Binary alloy on the close-packed bilayer, with V₁, V₁′, V₃ and W

The infinite close-packed bilayer consists of the integer points (x, y, z) with z = 0 or 1 and x − y ≡ z mod 3, with metric R² = x² + xy + y² + 2z². Each site has an occupation n = 0 or 1, and H = Σ V nᵢnⱼ + Σ W nᵢnⱼnₖ, counting each pair once, with couplings labelled by symmetry class. A solute atom has n = 1, and a host atom n = 0. W acts on every image of the equilateral triangle (0,0,0), (1,1,0), (−1,2,0) (1 per site).

class | R² | example | pairs per site
1 | 3 | (0,0,0) to (1,1,0), Δz = 0 | 3
1′ | 3 | (0,0,0) to (1,0,1), Δz = ±1 | 3/2
3 | 9 | (0,0,0) to (3,0,0), Δz = 0 | 3

Bound the least energy per site E₀ at each concentration θ from 0 to 1, for (V₁, V₁′, V₃, W) = (12, 4, 1, −5), (5, 1, 1, 2), (20, 3, 10, 8), (5, −4, 1, 2) and (5, 3, −2, −2).

With spatial averages θ = ⟨n⟩, P = ⟨nᵢnⱼ⟩ and T = ⟨nᵢnⱼnₖ⟩, the energy per site is E = 3V₁P₁ + (3/2)V₁′P₁′ + 3V₃P₃ + WT. An inequality that holds in every state of a small cluster can be averaged over all the cluster's symmetry images. That makes it a linear constraint on these moments in any configuration, periodic or not. Below, a, b, c, … are the values on a cluster's sites, in order, and brackets give the classes of their pairs. Coexisting domains of two structures attain the chord between their points (θ, E). Kanamori's method proves a chord to be E₀ by writing E minus the chord as a sum of nonnegative terms.

For (12, 4, 1, −5), E = 36P₁ + 6P₁′ + 3P₃ − 5T. A search of periodic cells suggests these structures, with moments (θ, P₁, P₁′, P₃, T):
I: the pure host; (0, 0, 0, 0, 0); E = 0
II: solute atoms only at (0,0,0), (0,2,1), with periods (2,2,0), (−2,4,0) (8-site cell); (1/4, 0, 0, 0, 0); E = 0
III: solute atoms only where x + y ≡ 0 mod 3 (6-site cell); (1/3, 0, 1/9, 1/3, 0); E = 5/3
IV: solute atoms only where x + y ≡ 0 mod 2 (4-site cell); (1/2, 1/6, 1/6, 1/6, 0); E = 15/2
V: host atoms only at (0,0,0), (0,2,1), with periods (2,2,0), (−2,4,0) (8-site cell); (3/4, 1/2, 1/2, 1/2, 1/4); E = 85/4
VI: the pure solute; (1, 1, 1, 1, 1); E = 40

On the equilateral triangle a (0,0,0), b (1,1,0), c (−1,2,0) [all pairs in class 1; abc in T], ⟨ab(1−c) + ac(1−b) + bc(1−a)⟩ = 3P₁ − 3T, so L₁ = P₁ − T ≥ 0.
Chord I–II is exact, as E = 5L₁ + 31P₁ + 6P₁′ + 3P₃ ≥ 0.
On the regular tetrahedron a (2,−1,0), b (0,0,0), c (1,1,0), d (1,0,1) [ab, ac, bc in class 1; ad, bd, cd in 1′], the integer N = a+b+c+d has ⟨N⟩ = 4θ and ⟨N²⟩ = 4θ + 6P₁ + 6P₁′, so (N−1)(N−2) ≥ 0 gives L₂ = 1 − 4θ + 3P₁ + 3P₁′ ≥ 0.
On the rhombus a (2,−1,0), b (0,0,0), c (3,0,0), d (1,1,0) [ab, ac, ad, bd, cd in 1; bc in 3], N = a+b+c+d has ⟨N⟩ = 4θ and ⟨N²⟩ = 4θ + 10P₁ + 2P₃, so (N−1)(N−2) ≥ 0 gives L₃ = 1 − 4θ + 5P₁ + P₃ ≥ 0.
Chord II–III is exact, as E − (20θ − 5) = 5L₁ + 2L₂ + 3L₃ + 10P₁ ≥ 0.
On the sites of L₁, L₄ = ⟨(1−a)(1−b)(1−c)⟩ = 1 − 3θ + 3P₁ − T ≥ 0.
Chord III–IV is exact, as E − (35θ − 10) = 2L₂ + 3L₃ + 5L₄ ≥ 0.
On the sites of L₂, N = a+b+c+d has ⟨N⟩ = 4θ and ⟨N²⟩ = 4θ + 6P₁ + 6P₁′, so (N−2)(N−3) ≥ 0 gives L₅ = 3 − 8θ + 3P₁ + 3P₁′ ≥ 0.
On the sites of L₃, N = a+b+c+d has ⟨N⟩ = 4θ and ⟨N²⟩ = 4θ + 10P₁ + 2P₃, so (N−2)(N−3) ≥ 0 gives L₆ = 3 − 8θ + 5P₁ + P₃ ≥ 0.
Chord IV–V is exact, as E − (55θ − 20) = 5L₄ + 2L₅ + 3L₆ ≥ 0.
On (0,0,0), (3,0,0) [in class 3], L₇ = ⟨(1−a)(1−b)⟩ = 1 − 2θ + P₃ ≥ 0.
On (0,0,0), (1,0,1) [in class 1′], L₈ = ⟨(1−a)(1−b)⟩ = 1 − 2θ + P₁′ ≥ 0.
On (0,0,0), (1,1,0) [in class 1], L₉ = ⟨(1−a)(1−b)⟩ = 1 − 2θ + P₁ ≥ 0.
Chord V–VI is exact, as E − (75θ − 35) = 5L₄ + 3L₇ + 6L₈ + 21L₉ ≥ 0.

The formation energies E − 40θ are −10 (II), −35/3 (III), −25/2 (IV) and −35/4 (V). A linear program at fixed θ also bounds E₀, starting from the range that the one-site moment leaves each term alone (Fréchet's inequalities). The table gives its bound at the θ of II, III, IV and V as larger clusters are admitted, and the worst gap there, relative to the 85/27 by which III beats a random arrangement with the same θ, which has E = 130/27.

θ | 1/4 | 1/3 | 1/2 | 3/4 | gap
each term alone (Fréchet) | −5/4 | −5/3 | −5/2 | 75/4 | 318%
plus L on ≤ 3 sites | 0 | 0 | 6 | 85/4 | 53%
plus L on ≤ 4 sites | 0 | 5/3 | 15/2 | 85/4 | 0

For (5, 1, 1, 2), E = 15P₁ + (3/2)P₁′ + 3P₃ + 2T. The candidates are:
I: θ = 0, E = 0
II: θ = 1/4, E = 0
IV: θ = 1/2, E = 13/4
VII: host atoms only where x + y ≡ 0 mod 3 (6-site cell); (2/3, 1/3, 4/9, 2/3, 0); E = 23/3
V: θ = 3/4, E = 41/4
VI: θ = 1, E = 43/2

Chord I–II is exact, as E = 15P₁ + (3/2)P₁′ + 3P₃ + 2T ≥ 0.
On the centred triangle a (0,0,0), b (3,0,0), c (1,1,0), d (0,3,0) [ac, bc, cd in 1; ab, ad, bd in 3], N = a+b+c+d has ⟨N⟩ = 4θ and ⟨N²⟩ = 4θ + 6P₁ + 6P₃, so (N−1)(N−2) ≥ 0 gives L₁₀ = 1 − 4θ + 3P₁ + 3P₃ ≥ 0.
Chord II–IV is exact, as E − (13θ − 13/4) = (1/2)L₂ + (21/8)L₃ + (1/8)L₁₀ + 2T ≥ 0.
On the rhombus a (2,−1,0), b (0,0,0), c (3,0,0), d (1,1,0) [ab, bd in 1; bc in 3; acd in T], L₁₁ = ⟨abcd + a(1−b)(1−c)(1−d) + (1−a)(1−b)(1−d) + (1−a)(1−b)(1−c)⟩ = 2 − 5θ + 2P₁ + P₃ + T ≥ 0.
Chord IV–VII is exact, as E − ((53/2)θ − 10) = (1/2)L₅ + (5/2)L₆ + (1/2)L₁₁ + (3/2)T ≥ 0.
Chord VII–V is exact, as E − (31θ − 13) = (1/2)L₅ + L₆ + (9/2)L₉ + 2L₁₁ ≥ 0.
On the sites of L₁, ⟨a(1−b)(1−c) + b(1−a)(1−c) + c(1−a)(1−b)⟩ = 3θ − 6P₁ + 3T, so L₁₂ = θ − 2P₁ + T ≥ 0.
Chord V–VI is exact, as E − (45θ − 47/2) = 3L₇ + (3/2)L₈ + 19L₉ + 2L₁₂ ≥ 0.
The formation energies E − (43/2)θ are −43/8 (II), −15/2 (IV), −20/3 (VII) and −47/8 (V).

For (20, 3, 10, 8), E = 60P₁ + (9/2)P₁′ + 30P₃ + 8T. The candidates are:
I: θ = 0, E = 0
II: θ = 1/4, E = 0
IV: θ = 1/2, E = 63/4
V: θ = 3/4, E = 197/4
VI: θ = 1, E = 205/2

Chord I–II is exact, as E = 60P₁ + (9/2)P₁′ + 30P₃ + 8T ≥ 0.
Chord II–IV is exact, as E − (63θ − 63/4) = (3/2)L₂ + (51/8)L₃ + (63/8)L₁₀ + 8T ≥ 0.
On the sites of L₁₀, N = a+b+c+d has ⟨N⟩ = 4θ and ⟨N²⟩ = 4θ + 6P₁ + 6P₃, so (N−2)(N−3) ≥ 0 gives L₁₃ = 3 − 8θ + 3P₁ + 3P₃ ≥ 0.
Chord IV–V is exact, as E − (134θ − 205/4) = (3/2)L₅ + (35/8)L₆ + 8L₁₁ + (47/8)L₁₃ ≥ 0.
Chord V–VI is exact, as E − (213θ − 221/2) = 30L₇ + (9/2)L₈ + 76L₉ + 8L₁₂ ≥ 0.
The formation energies E − (205/2)θ are −205/8 (II), −71/2 (IV) and −221/8 (V).

For (5, −4, 1, 2), E = 15P₁ − 6P₁′ + 3P₃ + 2T. The candidates are:
I: θ = 0, E = 0
VIII: solute atoms only at (0,0,0), (1,0,1), with periods (2,2,0), (−2,4,0) (8-site cell); (1/4, 0, 1/12, 0, 0); E = −1/2
IX: solute atoms only where x + y + z ≡ 0 mod 2 (4-site cell); (1/2, 1/6, 1/3, 1/6, 0); E = 1
X: host atoms only at (0,0,0), (2,1,1), with periods (2,2,0), (−2,4,0) (8-site cell); (3/4, 1/2, 7/12, 1/2, 1/4); E = 6
VI: θ = 1, E = 14

On the sites of L₂, N = a+b+c−d has ⟨N⟩ = 2θ and ⟨N²⟩ = 4θ + 6P₁ − 6P₁′, so N(N−1) ≥ 0 gives L₁₄ = θ + 3P₁ − 3P₁′ ≥ 0.
Chord I–VIII is exact, as E + 2θ = 2L₁₄ + 9P₁ + 3P₃ + 2T ≥ 0.
Chord VIII–IX is exact, as E − (6θ − 2) = (3/2)L₃ + (1/2)L₁₀ + 2L₁₄ + 2T ≥ 0.
On the sites of L₂, N = a+b+c−d has ⟨N⟩ = 2θ and ⟨N²⟩ = 4θ + 6P₁ − 6P₁′, so (N−1)(N−2) ≥ 0 gives L₁₅ = 1 − θ + 3P₁ − 3P₁′ ≥ 0.
Chord IX–X is exact, as E − (20θ − 9) = L₄ + 3L₁₁ + 2L₁₅ ≥ 0.
Chord X–VI is exact, as E − (32θ − 18) = 3L₇ + 13L₉ + 2L₁₂ + 2L₁₅ ≥ 0.
The formation energies E − 14θ are −4 (VIII), −6 (IX) and −9/2 (X).

For (5, 3, −2, −2), E = 15P₁ + (9/2)P₁′ − 6P₃ − 2T. The candidates are:
I: θ = 0, E = 0
XI: solute atoms only where 3x + z ≡ 0 mod 9 (6-site cell); (1/6, 0, 0, 1/6, 0); E = −1
III: θ = 1/3, E = −3/2
XII: solute atoms only where 3x + z ≡ 0, 1, 7 mod 9 (6-site cell); (1/2, 1/6, 2/9, 1/2, 0); E = 1/2
VII: θ = 2/3, E = 3
XIII: host atoms only where 3x + z ≡ 0 mod 9 (6-site cell); (5/6, 2/3, 2/3, 5/6, 1/2); E = 7
VI: θ = 1, E = 23/2

On the sites of L₇, L₁₆ = ⟨a(1−b)⟩ = θ − P₃ ≥ 0.
Chord I–XI is exact, as E + 6θ = 2L₁ + 6L₁₆ + 13P₁ + (9/2)P₁′ ≥ 0.
On a (0,0,0), b (1,1,0), c (−1,2,0), d (0,3,0), e (1,0,1), f (−1,1,1), g (0,2,1), add these lines, whose means follow the arrows:
  2a − (b + c + e + f + g) → −3θ
  bc + bd + cd + ef + eg + fg → 6P₁
  3dg + ae + af + be + bg + cf + cg → 9P₁′
  −3ad → −3P₃
  bf + ce − 2ag → 0, in a further class 2, with R² = 6
  −(abc + efg) → −2T
Over 2⁷ states the least sum is −1, so L₁₇ = 1 − 3θ + 6P₁ + 9P₁′ − 3P₃ − 2T ≥ 0.
Chord XI–III is exact, as E − (−3θ − 1/2) = L₁ + (9/2)L₁₆ + (1/2)L₁₇ + 11P₁ ≥ 0.
On the sites of L₁₇, add:
  a − 2(b + c + e + f + g) → −9θ
  ab + ac + bc + ef + eg + fg → 6P₁
  3dg + ae + af + be + bg + cf + cg → 9P₁′
  −3ad → −3P₃
  bf + ce − 2ag → 0, in class 2
Over 2⁷ states the least sum is −3, so L₁₈ = 1 − 3θ + 2P₁ + 3P₁′ − P₃ ≥ 0.
Chord III–XII is exact, as E − (12θ − 11/2) = 4L₄ + (9/2)L₁₆ + (3/2)L₁₈ + 2T ≥ 0.
On the sites of L₁₇, add:
  a − 2(b + c + e + f + g) → −9θ
  3dg + ae + af + be + bg + cf + cg → 9P₁′
  −3ad → −3P₃
  bf + ce − 2ag → 0, in class 2
  2(abc + efg) → 4T
Over 2⁷ states the least sum is −4, so L₁₉ = 4 − 9θ + 9P₁′ − 3P₃ + 4T ≥ 0.
Chord XII–VII is exact, as E − (15θ − 7) = 5L₄ + (9/2)L₁₆ + (1/2)L₁₉ + T ≥ 0.
On the sites of L₁₇, add:
  −3(b + c + e + f + g) → −15θ
  3dg + ae + af + be + bg + cf + cg → 9P₁′
  −3ad → −3P₃
  bf + ce − 2ag → 0, in class 2
  abc + efg → 2T
Over 2⁷ states the least sum is −8, so L₂₀ = 8 − 15θ + 9P₁′ − 3P₃ + 2T ≥ 0.
Chord VII–XIII is exact, as E − (24θ − 13) = 3L₄ + 6L₉ + (9/2)L₁₆ + (1/2)L₂₀ ≥ 0.
Chord XIII–VI is exact, as E − (27θ − 31/2) = 2L₄ + (9/2)L₈ + 9L₉ + 6L₁₆ ≥ 0.
The formation energies E − (23/2)θ are −35/12 (XI), −16/3 (III), −21/4 (XII), −14/3 (VII) and −31/12 (XIII).

The searches whose results were kept took 1 s.